Raising a lower bound a few operators at a time: 8 electrons in 6 orbitals of methyl hydroperoxide with its O2–O3 bond stretched to 2.40 Å

Methyl hydroperoxide (CH₄O₂, SMILES COO, with its heavy atoms numbered from the left), with its O2–O3 bond stretched from 1.43 to 2.40 Å. Bond lengths in Å: O3–H7 0.97. We keep 8 electrons in 6 atom-centred combinations of RHF/def2-SVP orbitals, and freeze the other 18. They are 1 = sp(O3→H7), 2 = s(H7), 3 = sp(O3), 4 = pz(O3), 5 = p(O2→O3), 6 = p(O3→O2).

Let a_p and b_p remove an up and a down electron from orbital p, and E_pq = a_p†a_q + b_p†b_q. Then H = Σ h_pq E_pq + ½ Σ (pq|rs) (E_pq E_rs − δ_qr E_ps) is defined by these rounded integrals, with h_pq = h_qp and (pq|rs) = (qp|rs) = (rs|pq). Any others are set to zero. That can drop small repulsion integrals, apart from their mean field, which we add to h. With that and the rounding, this H is only a model of the active space. Energies are in millihartree.
h11 = −5408, h22 = −3184, h33 = −5157, h44 = −4829, h55 = −2161, h66 = −4722, h12 = −412, h13 = −297, h15 = −3, h16 = −16, h23 = −236, h25 = −11, h26 = −24, h35 = −20, h36 = −66
(11|11) = 1075, (11|22) = 553, (11|33) = 699, (11|44) = 790, (11|55) = 229, (11|66) = 760, (22|22) = 764, (22|33) = 374, (22|44) = 431, (22|55) = 193, (22|66) = 417, (33|33) = 879, (33|44) = 735, (33|55) = 232, (33|66) = 712, (44|44) = 786, (44|55) = 229, (44|66) = 686, (55|55) = 766, (55|66) = 259, (66|66) = 743
(12|12) = 21, (13|13) = 41, (14|14) = 82, (16|16) = 75, (23|23) = 16, (24|24) = 8, (26|26) = 7, (34|34) = 117, (36|36) = 112, (46|46) = 38, (56|56) = 4
(11|12) = 7, (11|13) = 63, (11|25) = −3, (11|36) = −8, (11|56) = −14, (22|12) = 45, (22|13) = 31, (22|16) = −3, (22|23) = −59, (22|25) = −7, (22|26) = −9, (22|36) = −9, (33|12) = −30, (33|13) = −41, (33|16) = −18, (33|23) = 54, (33|26) = 8, (33|36) = −9, (33|56) = −12, (44|12) = −10, (44|13) = 30, (44|23) = 22, (44|26) = 5, (44|36) = 3, (44|56) = −11, (55|16) = 13, (55|23) = 5, (55|25) = −4, (55|26) = 12, (55|35) = −9, (55|36) = 31, (55|56) = −15, (66|12) = −10, (66|13) = 26, (66|16) = 10, (66|23) = 22, (66|26) = 8, (66|36) = 20, (66|56) = −9
(12|13) = 7, (12|23) = −8, (13|16) = −4, (13|23) = −15, (13|36) = −13, (14|24) = 6, (14|34) = 55, (14|46) = 5, (15|16) = −3, (16|26) = 5, (16|36) = 49, (23|36) = 4, (24|34) = 10, (26|36) = 10, (34|46) = 7, (35|36) = −4, (36|56) = 4

E₀ is the lowest energy of this finite-basis H for 8 electrons with total spin 0. ⟨H⟩ is linear in the moments γ_pq = ⟨E_pq⟩ and Γ(pq|rs) = ⟨E_pq E_rs⟩ − δ_qr γ_ps, the spin-free one- and two-electron reduced density matrices (RDMs). As H is real, we can take the state to be real, with γ_pq = γ_qp and Γ(pq|rs) = Γ(rs|pq) = Γ(qp|sr). Minimizing ⟨H⟩ over all values of the moments that meet a chosen set of necessary conditions is a semidefinite program, and gives a lower bound (the variational 2-RDM method, or bootstrap).

Our operators are the excitations E_pq, the triplet excitations M_pq = √6 b_p†a_q, the singlet pairs S_pq = b_q a_p + b_p a_q, the triplet pairs T_pq = √6 a_q a_p, the hole pairs S† and T†, and c_p = √2 a_p and c†. The square roots only clear fractions. Averaging a state over all directions of its spin leaves γ and Γ unchanged, so we always do so, for trial states too. Then γ and Γ determine the averages of our operators' products. Normal ordering gives
⟨S_pq†S_rs⟩ = Γ(pr|qs) + Γ(ps|qr)
⟨T_pq†T_rs⟩ = Γ(pr|qs) − Γ(ps|qr)
For holes, add 2δ_pq w_rs + 2δ_rs w_pq − δ_ps w_rq − δ_rq w_ps to each Γ(pq|rs), where w = δ − γ.

The N-representability conditions that we impose are:
- Sum rules, two for the number of electrons and one for the total spin: Σ γ_pp = 8, Σ_r Γ(pq|rr) = 7γ_pq and Σ_r Γ(pr|rq) = −2γ_pq.
- Box bounds: 0 ≤ γ_pp ≤ 2, 0 ≤ Γ(pp|qq) ≤ 4, and any other γ is within ±1 and Γ within ±2.
- ⟨A†A⟩ ≥ 0 for each single operator A above.
- The square O†O has ⟨O†O⟩ ≥ 0 for every real combination O of the operators in a chosen basis, so that their moment matrix ⟨A†B⟩ is positive semidefinite. It has a block for each type of operator, and the constant 1 counts as type E. Complete blocks give the P (S, T), Q (S†, T†) and G (E, M) conditions.

This H is small enough to diagonalize, so we do that first. To make a trial state, we take the main kets of the exact lowest state, and optimize and round their amplitudes. This trial state, which we don't normalize, gives an upper bound. In its kets, pq creates the singlet pair a_p†b_q† + a_q†b_p†, and pp creates a_p†b_p†.
ψ = 100|11 33 44 56⟩ + 81|12 33 44 56⟩ + 40|22 33 44 56⟩ + 29|11 33 44 55⟩ + 26|11 33 44 66⟩ + 23|12 33 44 66⟩ + 18|12 33 44 55⟩ + 14|22 33 44 66⟩ − 10|11 35 44 66⟩ − 8|12 35 44 66⟩ + 8|22 33 44 55⟩ + 5|15 33 44 66⟩ + 5|16 25 33 44⟩ − 4|22 35 44 66⟩ + 4|25 33 44 66⟩ − 3|11 22 44 56⟩ − 3|11 23 44 56⟩ − 3|11 25 33 44⟩ − 3|11 44 55 66⟩ − 3|13 22 44 56⟩ − 2|12 44 55 66⟩ − |12 36 44 55⟩
Its energy is U ≈ −21581.655, and its correlation energy, counted from the determinant of its most occupied natural orbitals, is 168. The orbitals hold 1.35, 0.65, 1.99, 2.00, 0.99 and 1.02 electrons. By the gap we mean U minus the lower bound, and by a gain or loss a rise or fall of the lower bound. We also solve with complete blocks beforehand, and use that bound and E₀ to judge our progress and decide when to stop.

We start from 109 operators, and add 2 by a quick search that, after each solve, takes the candidate with the highest estimated gain per operator. That gives this basis:
Complete blocks: E, M, S, T
Block S†: S44†, S66†
The bound is then −21608.27.

At each step we look for single operators or small groups that would rule out the current minimizer, and shortlist them, mainly by cheap estimates that use ψ. We try each candidate by solving again, and keep the one that raises the bound most per operator. Those that we show or work through are picked afterwards: the winner, and a sample that favours large gains and violations. Choices are made before rounding, and ties or very near ties are broken arbitrarily. Gains, losses and computed bounds follow from the rounded gaps, so a very small gain or loss shows as zero. Moments, matrix entries, weights and other diagnostics are each rounded from unrounded values, so they can disagree in the last digits, or show as zero when small. Numbers are computed in floating point unless they are called proved. Proved bounds are rounded outwards, and the windows between them come from the printed numbers, as do percentages. By the minimizer we mean the optimal moments, taken near their analytic centre if they aren't unique.

The dual solution is a certificate: it writes ⟨H⟩ as the bound plus nonnegative terms, such as weighted squares. A term's slack is its value in ψ, so the slacks add up to the gap and show where the bound, or ψ, falls short. In a tight certificate, an operator's square can therefore have a large weight only if the operator nearly annihilates ψ. A certificate's split into squares isn't unique, so squares that we quote in different places can come from different splits. If a square averages to −v at the minimizer, forcing it up to zero should raise the bound by about kv²/2, where k is its stiffness. A new operator often gains more than that, since it allows other squares too. One extra solve gives the stiffness of every square: 1/k = gᵀ(∇²Φ)⁻¹g, where g is the gradient of that average with respect to the independent moments, and Φ = −μ Σ log det is the interior-point solver's barrier, summed over the blocks and scalar inequalities, at the central path's point with μ = gap/200.

Step 1. The gap is 26.61. We try 19 candidates, and show 7.
Slack in each block or other part of the certificate, leaving out any that rounds to zero: single operators 0.1, E 15.3, M 8.5, S 2.3, S† 0.4.
Terms with most slack, taking at most one from each block: the square of E36 + 0.6 E16 + 0.42 E61 + 0.37 E26 + … with weight 131 has 9; the square of M36 − 0.42 M62 − 0.34 M35 + 0.33 M16 + … with weight 30 has 5.
(a) The minimizer has Γ(36|36) = −0.18 (−0.01 in ψ; coefficient 112 in ⟨H⟩, counting every term with this moment), γ66 = 1.11 (1.02 in ψ), γ33 = 1.95, Γ(33|33) = 1.91 and Γ(66|66) = 0.29. For O = S33† + 0.8 S66†,
⟨O†O⟩ = [4 − 4γ33 + 2Γ(33|33)] + 0.64[4 − 4γ66 + 2Γ(66|66)] + 3.2Γ(36|36) = 0.02 + 0.09 − 0.58 = −0.47, against 0.060 in ψ.
Adding S33† would give the enlarged matrix the lowest eigenvalue −0.33, whose eigenvector's square has stiffness 260, which suggests a gain of 14. It gains 11.41.
(b) The minimizer has γ66 = 1.11 (1.02 in ψ). For A = T36†, B = T16† and C = T26†,
⟨A†A⟩ = 6 − 3γ33 − 3γ66 + Γ(33|66) − Γ(36|63) = 0
⟨A†B⟩ = −3γ13 + Γ(13|66) − Γ(16|63) = −0.066, ⟨B†B⟩ = 6 − 3γ11 − 3γ66 + Γ(11|66) − Γ(16|61) = 0.91
⟨A†C⟩ = −3γ23 + Γ(23|66) − Γ(26|63) = −0.01, ⟨B†C⟩ = −3γ12 + Γ(12|66) − Γ(16|62) = −1.23, ⟨C†C⟩ = 6 − 3γ22 − 3γ66 + Γ(22|66) − Γ(26|62) = 1.74
So O = A + 0.7B + 0.5C has ⟨O†O⟩ = −0.083, against 0.0094 in ψ.
Adding T16†, T26† and T36† would give eigenvalue −0.047 and stiffness 980, so we expect 1.1. They gain 1.83.
(c) The minimizer has Γ(44|56) = 0.85 (0.98 in ψ; coefficient −22 in ⟨H⟩) and γ66 = 1.11 (1.02 in ψ). For A = T45† and B = T46†,
⟨A†A⟩ = 6 − 3γ44 − 3γ55 + Γ(44|55) − Γ(45|54) = 0.004
⟨A†B⟩ = −3γ56 + Γ(44|56) − Γ(45|64) = −0.039, ⟨B†B⟩ = 6 − 3γ44 − 3γ66 + Γ(44|66) − Γ(46|64) = 0.01
So O = A + 0.9B has ⟨O†O⟩ = −0.058, against 0 in ψ.
Adding T45† and T46† would give eigenvalue −0.033 and stiffness 200, so we expect 0.11. They gain 0.19.
Gains from other candidates: S11† → 1.77; S13† → 0.47; S55† → 0.01; S56† → 0.35.
We keep S33†, which puts a singlet pair into sp(O3). Since S33† puts an electron into the nearly full sp(O3), it nearly annihilates ψ, and its square averages to only 0.0027 there. The new certificate has S33† in the square of S33† + 0.32 S66† + 0.3 S44†, with weight 68, and its cross terms with S33† supply 86 of the coefficient 112 of Γ(36|36) in ⟨H⟩.

Step 2. The gap is 15.20. We try 20 candidates, and show 8.
Slack by part: single operators 0.3, E 8.0, M 4.4, S 2.0, S† 0.5.
Terms with most slack: the square of E36 + 0.96 E16 + 0.7 E61 − 0.63 E62 + … with weight 77 has 4.3; the square of M36 − 0.75 M62 + 0.67 M16 + 0.48 M26 + … with weight 24 has 2.7; the square of S12 − 0.88 S22 − 0.48 S11 − 0.06 S33 + … with weight 90 has 1.9.
(a) The minimizer has Γ(13|13) = −0.038 (−0.009 in ψ; coefficient 41 in ⟨H⟩) and Γ(33|33) = 1.961 (1.977 in ψ). For A = S33†, B = S11† and C = S66†,
⟨A†A⟩ = 4 − 4γ33 + 2Γ(33|33) = 0.011
⟨A†B⟩ = 2Γ(13|13) = −0.076, ⟨B†B⟩ = 4 − 4γ11 + 2Γ(11|11) = 0.24
⟨A†C⟩ = 2Γ(36|36) = −0.039, ⟨B†C⟩ = 2Γ(16|16) = −0.09, ⟨C†C⟩ = 4 − 4γ66 + 2Γ(66|66) = 0.14
So O = A + 0.4B + 0.4C has ⟨O†O⟩ = −0.049, against 0.040 in ψ.
Adding S11† would give eigenvalue −0.055 and stiffness 710, so we expect 1.1. It gains 2.64.
(b) The minimizer has Γ(16|36) = −0.06 (0.00 in ψ; coefficient 98 in ⟨H⟩) and Γ(16|16) = −0.05 (0.00 in ψ; coefficient 75 in ⟨H⟩). For A = S11†, B = S13†, C = S66† and D = S12†,
⟨A†A⟩ = 4 − 4γ11 + 2Γ(11|11) = 0.24
⟨A†B⟩ = −2γ13 + 2Γ(11|13) = 0.00, ⟨B†B⟩ = 2 − γ11 − γ33 + Γ(11|33) + Γ(13|31) = 0.01
⟨A†C⟩ = 2Γ(16|16) = −0.09, ⟨B†C⟩ = 2Γ(16|36) = −0.12, ⟨C†C⟩ = 4 − 4γ66 + 2Γ(66|66) = 0.14
⟨A†D⟩ = −2γ12 + 2Γ(11|12) = −0.51, ⟨B†D⟩ = −γ23 + Γ(11|23) + Γ(12|31) = −0.02, ⟨C†D⟩ = 2Γ(16|26) = −0.06, ⟨D†D⟩ = 2 − γ11 − γ22 + Γ(11|22) + Γ(12|21) = 1.06
So O = A + B + C + 0.5D has ⟨O†O⟩ = −0.36, against 0.13 in ψ.
Adding S11†, S12† and S13† would give eigenvalue −0.12 and stiffness 450, so we expect 3.2. They gain 7.70, and separately they gain 2.64, 0.66 and 1.15.
Gains from other candidates: S12† → 0.66; S13† → 1.15; S13† and S56† → 1.84; S26† → 0.13; S56† → 0.18; T12† and T23† → 0.19.
We keep S11†, which puts a singlet pair into sp(O3→H7).

Step 3. The gap is 12.56. We try 17 candidates, and show 9.
(a) The minimizer has Γ(26|36) = −0.053 (0.00 in ψ; coefficient 20 in ⟨H⟩), γ22 = 0.658, γ33 = 1.980, γ66 = 1.044, Γ(22|33) = 1.297, Γ(23|32) = −0.647 and Γ(66|66) = 0.157. For O = S23† + 0.6 S66†,
⟨O†O⟩ = [2 − γ22 − γ33 + Γ(22|33) + Γ(23|32)] + 0.36[4 − 4γ66 + 2Γ(66|66)] + 2.4Γ(26|36) = 0.012 + 0.050 − 0.127 = −0.065, against 0.049 in ψ.
Adding S23† would give eigenvalue −0.060 and stiffness 760, so we expect 1.4. It gains 1.67.
(b) The minimizer has Γ(16|36) = −0.070 (0.00 in ψ; coefficient 98 in ⟨H⟩), γ11 = 1.35, Γ(11|33) = 2.67 and Γ(13|31) = −1.33. For O = S13† + 0.6 S66†,
⟨O†O⟩ = [2 − γ11 − γ33 + Γ(11|33) + Γ(13|31)] + 0.36[4 − 4γ66 + 2Γ(66|66)] + 2.4Γ(16|36) = 0.010 + 0.050 − 0.168 = −0.108, against 0.050 in ψ.
Adding S13† would give eigenvalue −0.090 and stiffness 400, so we expect 1.6. It gains 2.28.
Gains from other candidates: S13†, S23† and S56† → 3.66; S36† → 0.06; S55† → 0.01; S56† → 0.06; T12†, T13† and T56† → 0.17; T13†, T23† and T56† → 0.12; T16†, T26† and T36† → 1.47.
We keep S13†, which puts a singlet pair into sp(O3→H7) and sp(O3). Since S13† puts an electron into the nearly full sp(O3), it nearly annihilates ψ, and its square averages to only 0.0046 there. The new certificate has S13† in the square of S13† + S33† + 0.46 S66† + 0.4 S44† + …, with weight 36, and its cross terms with S13† supply 66 of the coefficient 98 of Γ(16|36) in ⟨H⟩.

Step 4. The gap is 10.28. We try 16 candidates, and show 8.
Terms with most slack: the square of E16 + 0.81 E61 − 0.79 E62 + 0.76 E36 + … with weight 51 has 2.4; the square of S33† + 0.62 S13† + 0.59 S44† + 0.35 S66† + … with weight 68 has 2.0.
(a) The minimizer has Γ(16|16) = −0.05 (0.00 in ψ; coefficient 75 in ⟨H⟩) and Γ(11|11) = 0.818 (0.837 in ψ). For A = S11†, B = S66† and C = S22†,
⟨A†A⟩ = 4 − 4γ11 + 2Γ(11|11) = 0.255
⟨A†B⟩ = 2Γ(16|16) = −0.108, ⟨B†B⟩ = 4 − 4γ66 + 2Γ(66|66) = 0.14
⟨A†C⟩ = 2Γ(12|12) = 0.641, ⟨B†C⟩ = 2Γ(26|26) = −0.05, ⟨C†C⟩ = 4 − 4γ22 + 2Γ(22|22) = 1.63
So O = A + 0.5B − 0.4C has ⟨O†O⟩ = −0.050, against 0.033 in ψ.
Adding S22† would give eigenvalue −0.045 and stiffness 1200, so we expect 1.2. It gains 2.61.
(b) The minimizer has γ66 = 1.028 (1.018 in ψ) and γ22 = 0.658 (0.650 in ψ). For A = T36† and B = T12†,
⟨A†A⟩ = 6 − 3γ33 − 3γ66 + Γ(33|66) − Γ(36|63) = 0
⟨A†B⟩ = Γ(13|26) − Γ(16|23) = 0.0061, ⟨B†B⟩ = 6 − 3γ11 − 3γ22 + Γ(11|22) − Γ(12|21) = 0.003
So O = A − 0.8B has ⟨O†O⟩ = −0.0078, against 0.0085 in ψ.
Adding T12† and T36† would give eigenvalue −0.0049 and stiffness 2600, so we expect 0.03. They gain 0.04.
(c) The minimizer has Γ(16|16) = −0.05 (0.00 in ψ; coefficient 75 in ⟨H⟩) and Γ(16|26) = −0.04 (0.00 in ψ; coefficient 10 in ⟨H⟩). For A = S11†, B = S66† and C = S12†,
⟨A†A⟩ = 4 − 4γ11 + 2Γ(11|11) = 0.26
⟨A†B⟩ = 2Γ(16|16) = −0.11, ⟨B†B⟩ = 4 − 4γ66 + 2Γ(66|66) = 0.14
⟨A†C⟩ = −2γ12 + 2Γ(11|12) = −0.52, ⟨B†C⟩ = 2Γ(16|26) = −0.08, ⟨C†C⟩ = 2 − γ11 − γ22 + Γ(11|22) + Γ(12|21) = 1.05
So O = A + 0.7B + 0.5C has ⟨O†O⟩ = −0.14, against 0.059 in ψ.
Adding S12† would give eigenvalue −0.086 and stiffness 320, so we expect 1.2. It gains 2.78.
Gains from other candidates: S15† → 0.06; S26† → 0.26; S56† → 1.15; T13†, T23† and T56† → 0.02; T23† and T36† → 0.03.
We keep S12†, which puts a singlet pair into sp(O3→H7) and s(H7). The operator S12† + 1.5 S11† puts an electron into the bonding combination of s(H7) and sp(O3→H7), φ2 + 1.5φ1 (where φ_p is orbital p), which already holds 1.98 electrons. So its square averages to only 0.059 in ψ, against 1.0 for S12† alone. The new certificate has S12† in the square of S33† + 0.9 S13† + 0.56 S11† + 0.24 S12† + …, with weight 87.

Step 5. The gap is 7.50. We try 15 candidates, and show 8.
Slack by part: E 3.5, M 2.3, S 0.6, S† 1.1.
Terms with most slack: the square of E62 − 0.92 E61 + 0.51 E55 − 0.44 E52 + … with weight 36 has 1.2; the square of S33† + 0.93 S13† + 0.58 S11† + 0.49 S44† + … with weight 79 has 0.9; the square of M11 + 0.91 M31 + 0.9 M33 + 0.53 M21 + … with weight 56 has 0.7.
(a) The minimizer has Γ(16|36) = −0.016 (0.001 in ψ; coefficient 98 in ⟨H⟩) and Γ(15|35) = 0.013 (0.000 in ψ; coefficient 0 in ⟨H⟩). For A = S13†, B = S55† and C = S66†,
⟨A†A⟩ = 2 − γ11 − γ33 + Γ(11|33) + Γ(13|31) = 0.009
⟨A†B⟩ = 2Γ(15|35) = 0.025, ⟨B†B⟩ = 4 − 4γ55 + 2Γ(55|55) = 0.14
⟨A†C⟩ = 2Γ(16|36) = −0.033, ⟨B†C⟩ = 2Γ(56|56) = 0.131, ⟨C†C⟩ = 4 − 4γ66 + 2Γ(66|66) = 0.14
So O = A − 0.7B + 0.7C has ⟨O†O⟩ = −0.063, against 0.011 in ψ.
Adding S55† would give eigenvalue −0.054 and stiffness 58, so we expect 0.08. It gains 0.14.
(b) The minimizer has Γ(26|36) = −0.019 (−0.001 in ψ; coefficient 20 in ⟨H⟩) and Γ(44|44) = 1.978 (2.000 in ψ). For A = S23†, B = S13†, C = S44† and D = S66†,
⟨A†A⟩ = 2 − γ22 − γ33 + Γ(22|33) + Γ(23|32) = 0.011
⟨A†B⟩ = −γ12 + Γ(12|33) + Γ(13|32) = −0.004, ⟨B†B⟩ = 2 − γ11 − γ33 + Γ(11|33) + Γ(13|31) = 0.009
⟨A†C⟩ = 2Γ(24|34) = −0.015, ⟨B†C⟩ = 2Γ(14|34) = −0.003, ⟨C†C⟩ = 4 − 4γ44 + 2Γ(44|44) = 0.006
⟨A†D⟩ = 2Γ(26|36) = −0.039, ⟨B†D⟩ = 2Γ(16|36) = −0.033, ⟨C†D⟩ = 2Γ(46|46) = 0.002, ⟨D†D⟩ = 4 − 4γ66 + 2Γ(66|66) = 0.14
So O = A + 0.7B + 0.7C + 0.4D has ⟨O†O⟩ = −0.037, against 0.025 in ψ.
Adding S23† would give eigenvalue −0.019 and stiffness 2500, so we expect 0.45. It gains 0.77.
Gains from other candidates: S16† → 0.34; S36† → 0.43; S56† → 0.66; T12† and T16† → 0.09; T12† and T23† → 0.07; T12† and T26† → 0.08.
We keep S23†, which puts a singlet pair into s(H7) and sp(O3). The new certificate has S23† in the square of S33† + 0.75 S13† + 0.55 S11† + 0.32 S23† + …, with weight 94, and its cross terms with S23† supply −121 of the coefficient −472 of γ23 in ⟨H⟩.

Step 6. The gap is 6.73. We try 14 candidates, and show 8.
(a) The minimizer has γ22 = 0.658 (0.650 in ψ) and Γ(12|21) = 0.517 (0.507 in ψ; coefficient 21 in ⟨H⟩). For A = T12† and B = T26†,
⟨A†A⟩ = 6 − 3γ11 − 3γ22 + Γ(11|22) − Γ(12|21) = 0.0006
⟨A†B⟩ = 3γ16 + Γ(12|26) − Γ(16|22) = −0.089, ⟨B†B⟩ = 6 − 3γ22 − 3γ66 + Γ(22|66) − Γ(26|62) = 1.92
So O = A + 0.05B has ⟨O†O⟩ = −0.0035, against 0.0031 in ψ.
Adding T12† and T26† would give eigenvalue −0.0034 and stiffness 17000, so we expect 0.10. They gain 0.08.
(b) The minimizer has Γ(26|36) = −0.008 (−0.001 in ψ; coefficient 20 in ⟨H⟩) and γ66 = 1.023 (1.018 in ψ). For A = S66†, B = S23†, C = S13† and D = S56†,
⟨A†A⟩ = 4 − 4γ66 + 2Γ(66|66) = 0.140
⟨A†B⟩ = 2Γ(26|36) = −0.016, ⟨B†B⟩ = 2 − γ22 − γ33 + Γ(22|33) + Γ(23|32) = 0.010
⟨A†C⟩ = 2Γ(16|36) = −0.008, ⟨B†C⟩ = −γ12 + Γ(12|33) + Γ(13|32) = −0.002, ⟨C†C⟩ = 2 − γ11 − γ33 + Γ(11|33) + Γ(13|31) = 0.006
⟨A†D⟩ = −2γ56 + 2Γ(56|66) = −0.478, ⟨B†D⟩ = Γ(25|36) + Γ(26|35) = −0.029, ⟨C†D⟩ = Γ(15|36) + Γ(16|35) = −0.043, ⟨D†D⟩ = 2 − γ55 − γ66 + Γ(55|66) + Γ(56|65) = 1.82
So O = A + 0.9B + 0.8C + 0.3D has ⟨O†O⟩ = −0.052, against 0.012 in ψ.
Adding S56† would give eigenvalue −0.026 and stiffness 530, so we expect 0.18. It gains 0.44.
(c) The minimizer has Γ(44|56) = 0.998 (0.983 in ψ; coefficient −22 in ⟨H⟩) and Γ(45|64) = −0.502 (−0.491 in ψ; coefficient 0 in ⟨H⟩). For A = T46† and B = T45†,
⟨A†A⟩ = 6 − 3γ44 − 3γ66 + Γ(44|66) − Γ(46|64) = 0
⟨A†B⟩ = −3γ56 + Γ(44|56) − Γ(45|64) = 0.0066, ⟨B†B⟩ = 6 − 3γ44 − 3γ55 + Γ(44|55) − Γ(45|54) = 0.002
So O = A − 0.9B has ⟨O†O⟩ = −0.010, against 0 in ψ.
Adding T45† and T46† would give eigenvalue −0.0058 and stiffness 440, so we expect 0.01. They gain 0.02.
Gains from other candidates: S22† → 0.11; S25† → 0.03; S36† → 0.23; S55† → 0.06; T12†, T16† and T56† → 0.17.
We keep S56†, which puts a singlet pair into p(O2→O3) and p(O3→O2). To see why S66† and S56† go together, note that S66†|12 33 44 55⟩ = −S56†|12 33 44 56⟩. These kets have amplitudes 18 and 81 in ψ, so they cancel in S66† + 0.22 S56†. Its square averages to 0.0055 in ψ, against 0.12 for S66† alone. The new certificate has S56† in the square of S33† + 0.96 S13† + 0.85 S23† + 0.83 S66† + 0.19 S56† + …, with weight 16.

Step 7. The gap is 6.29. We try 32 candidates, and show 7.
The off-diagonal moments that lower the minimizer's energy most, relative to ψ, are Γ(16|61) = −0.757 (−0.727 in ψ; coefficient 75 in ⟨H⟩), γ23 = 0.002 (−0.002 in ψ; coefficient −472 in ⟨H⟩) and Γ(14|14) = −0.017 (0.000 in ψ; coefficient 82 in ⟨H⟩).
Gains from some candidates: S22† → 0.10; S36† → 0.09; S55† → 0.06; T12† and T26† → 0.01; T13† and T56† → 0.00; T14† and T34† → 0.04; T34†, T45† and T46† → 0.05.
A larger group can help where its members can't. So when progress is slow, we may also add many of a block's operators at once, and repeatedly drop those that the certificate needs least. Of the groups along the way that are small enough for one step (never over 14) and keep over 15% of the gain that the pruning starts with, we take the one that gains most per operator. Blocks that are hardly violated or lack fewer than four operators are left out. A dash means that the operators added gain too little to be worth pruning, or that pruning left no such group.
block | lowest eigenvalue if complete | missing operators | gain from all | group left by pruning | its gain | per operator
S† | −0.060 | 13 | 1.45 | S16†, S26†, S36† | 0.59 | 0.20
T† | −0.013 | 15 | 0.62 | T12†, T15†, T16†, T26†, T36†, T56† | 0.38 | 0.063
We keep S16†, S26† and S36†.

Step 8. The gap is 5.70. We try 24 candidates, and show 9.
add | lowest eigenvector of the enlarged matrix | eigenvalue −v | eigenvector's square in ψ | k | kv²/2 | gain
S22† | 0.5 S22† + 0.5 S12† + 0.4 S33† − 0.4 S66† + … | −0.0061 | 0.0032 | 2000 | 0.04 | 0.08
S55† | 0.7 S55† + 0.5 S11† + 0.4 S33† + 0.2 S12† + … | −0.041 | 0.0027 | 33 | 0.03 | 0.11
T12†, T13†, T56† | 0.7 T56† − 0.5 T13† − 0.5 T12† | −0.013 | 0.0034 | 410 | 0.03 | 0.05
T12†, T56† | 0.8 T56† − 0.6 T12† | −0.0043 | 0.0054 | 1900 | 0.02 | 0.01
T13†, T23†, T56† | 0.7 T56† − 0.5 T13† − 0.4 T23† | −0.017 | 0.0027 | 150 | 0.02 | 0.02
T13†, T56† | 0.8 T56† − 0.6 T13† | −0.0081 | 0.0061 | 260 | 0.01 | 0.01
T14†, T45† | 0.9 T45† + 0.4 T14† | −0.0021 | 0 | 540 | <0.01 | 0.00
T23†, T56† | 0.9 T56† − 0.5 T23† | −0.0057 | 0.0075 | 530 | 0.01 | 0.01
T34†, T45† | 0.7 T34† − 0.7 T45† | −0.0082 | 0 | 440 | 0.01 | 0.03
We keep S55†, which puts a singlet pair into p(O2→O3). Note that S55†|12 33 44 66⟩ = −S56†|12 33 44 56⟩. These kets have amplitudes 23 and 81 in ψ, so they cancel in S55† + 0.28 S56†. Its square averages to 0.0014 in ψ, against 0.15 for S55† alone. The new certificate has S55† in the square of S55† + 0.77 S66† + 0.48 S56† + 0.31 S13† + …, with weight 8.1.

Step 9. The gap is 5.59. We try 23 candidates, and show 8.
Slack by part: E 2.4, M 1.6, S 0.5, S† 1.1.
Terms with most slack: the square of E55 − 0.5 E22 + 0.36 E62 − 0.71 + … with weight 98 has 0.7; the square of M11 − 0.72 M12 − 0.36 M32 + 0.28 M22 + … with weight 89 has 0.7; the square of S33† + 0.82 S44† + 0.74 S11† + 0.55 S13† + … with weight 50 has 0.5.
(a) The minimizer has Γ(16|61) = −0.759 (−0.727 in ψ; coefficient 75 in ⟨H⟩) and Γ(12|65) = 0.395 (0.413 in ψ; coefficient 0 in ⟨H⟩). For A = S16†, B = S26†, C = S15† and D = S25†,
⟨A†A⟩ = 2 − γ11 − γ66 + Γ(11|66) + Γ(16|61) = 0.2381
⟨A†B⟩ = −γ12 + Γ(12|66) + Γ(16|62) = −0.4173, ⟨B†B⟩ = 2 − γ22 − γ66 + Γ(22|66) + Γ(26|62) = 0.732
⟨A†C⟩ = −γ56 + Γ(11|56) + Γ(15|61) = −0.1553, ⟨B†C⟩ = Γ(12|56) + Γ(16|52) = 0.271, ⟨C†C⟩ = 2 − γ11 − γ55 + Γ(11|55) + Γ(15|51) = 0.413
⟨A†D⟩ = Γ(12|65) + Γ(15|62) = 0.1789, ⟨B†D⟩ = −γ56 + Γ(22|56) + Γ(25|62) = −0.344, ⟨C†D⟩ = −γ12 + Γ(12|55) + Γ(15|52) = −0.485, ⟨D†D⟩ = 2 − γ22 − γ55 + Γ(22|55) + Γ(25|52) = 0.597
So O = A + 0.6B + 0.5C + 0.5D has ⟨O†O⟩ = −0.0093, against 0.020 in ψ.
Adding S15† and S25† would give eigenvalue −0.0075 and stiffness 5500, so we expect 0.15. They gain 0.22, and separately they gain 0.01 and 0.03.
(b) The minimizer has γ66 = 1.029 (1.018 in ψ) and Γ(44|56) = 0.996 (0.983 in ψ; coefficient −22 in ⟨H⟩). For A = T46† and B = T45†,
⟨A†A⟩ = 6 − 3γ44 − 3γ66 + Γ(44|66) − Γ(46|64) = 0
⟨A†B⟩ = −3γ56 + Γ(44|56) − Γ(45|64) = 0.008, ⟨B†B⟩ = 6 − 3γ44 − 3γ55 + Γ(44|55) − Γ(45|54) = 0.001
So O = A − 0.9B has ⟨O†O⟩ = −0.014, against 0 in ψ.
Adding T45† and T46† would give eigenvalue −0.0077 and stiffness 600, so we expect 0.02. They gain 0.02.
(c) The minimizer has Γ(15|26) = 0.028 (0.000 in ψ; coefficient 0 in ⟨H⟩) and γ66 = 1.029 (1.018 in ψ). For A = T56† and B = T12†,
⟨A†A⟩ = 6 − 3γ55 − 3γ66 + Γ(55|66) − Γ(56|65) = 0.002
⟨A†B⟩ = Γ(15|26) − Γ(16|25) = 0.0087, ⟨B†B⟩ = 6 − 3γ11 − 3γ22 + Γ(11|22) − Γ(12|21) = 0.004
So O = A − 0.9B has ⟨O†O⟩ = −0.010, against 0.010 in ψ.
Adding T12† and T56† would give eigenvalue −0.0057 and stiffness 1900, so we expect 0.03. They gain 0.02.
Gains from other candidates: S22† → 0.07; S25† → 0.03; T13† and T56† → 0.00; T14† and T34† → 0.00; T34† and T45† → 0.04.
We keep S15† and S25†. The operator S25† + 1.5 S15† puts an electron into the bonding combination of s(H7) and sp(O3→H7), φ2 + 1.5φ1, which already holds 1.98 electrons. So its square averages to only 0.053 in ψ, against 0.63 for S25† alone. The new certificate has S25† in the square of S16† + 0.59 S26† + 0.41 S15† + 0.36 S25† + 0.11 S12† + …, with weight 33, and its cross terms with S25† supply −2.5 of the coefficient −6 of γ15 in ⟨H⟩.

With 12 operators added, the bound is −21587.03 and the gap is 5.37. We stop here, because little is left to gain in this way.

To judge what completing one block would gain, we can add up kv²/2 over the negative eigenvectors that it would have at the last minimizer:
block | lowest eigenvalue | Σ kv²/2 | gain
S† | −0.0073 | 0.22 | 0.53
T† | −0.015 | 0.06 | 0.26
Completing every block, which gives all of P, Q and G, would leave a gap of 4.52. Adding the T1 and T2 conditions as well, ⟨O†O + OO†⟩ ≥ 0 for every cubic O, would leave 1.512.

The sum-of-squares certificate for the conditions that we chose, rounded to rational numbers and verified in exact arithmetic, proves E₀ ≥ −21587.03. These are some of its main squares:
weight | operator | slack
385 | E55 − 0.23 E11 + 0.2 E12 − 1.13 + … | 0.4
274 | E22 + 0.52 E31 + 0.5 E12 − 1.25 + … | 0.4
185 | E11 − 0.58 E12 + 0.3 E32 − 1.15 + … | 0.2
127 | M11 − 0.45 M12 + 0.39 M21 + 0.3 M33 + … | 0.6
58 | M31 + 0.73 M33 + 0.5 M12 + 0.36 M21 + … | 0.4
43 | S12 − 0.81 S22 − 0.47 S11 − 0.09 S66 + … | 0.3
The operator E11 − 1.5 E12 takes an electron from the antibonding combination of sp(O3→H7) and s(H7), φ1 − 1.5φ2, which holds only 0.02 electrons. So its square averages to only 0.10 in ψ, against 2.2 for E11 alone.

With the trial state, we have proved −21587.03 ≤ E₀ ≤ −21581.65, a window of 5.38, or 3.2% of ψ's correlation energy. Our earlier diagonalization gave E₀ ≈ −21583.14, so the lower bound is off by 3.89 and the upper by 1.49.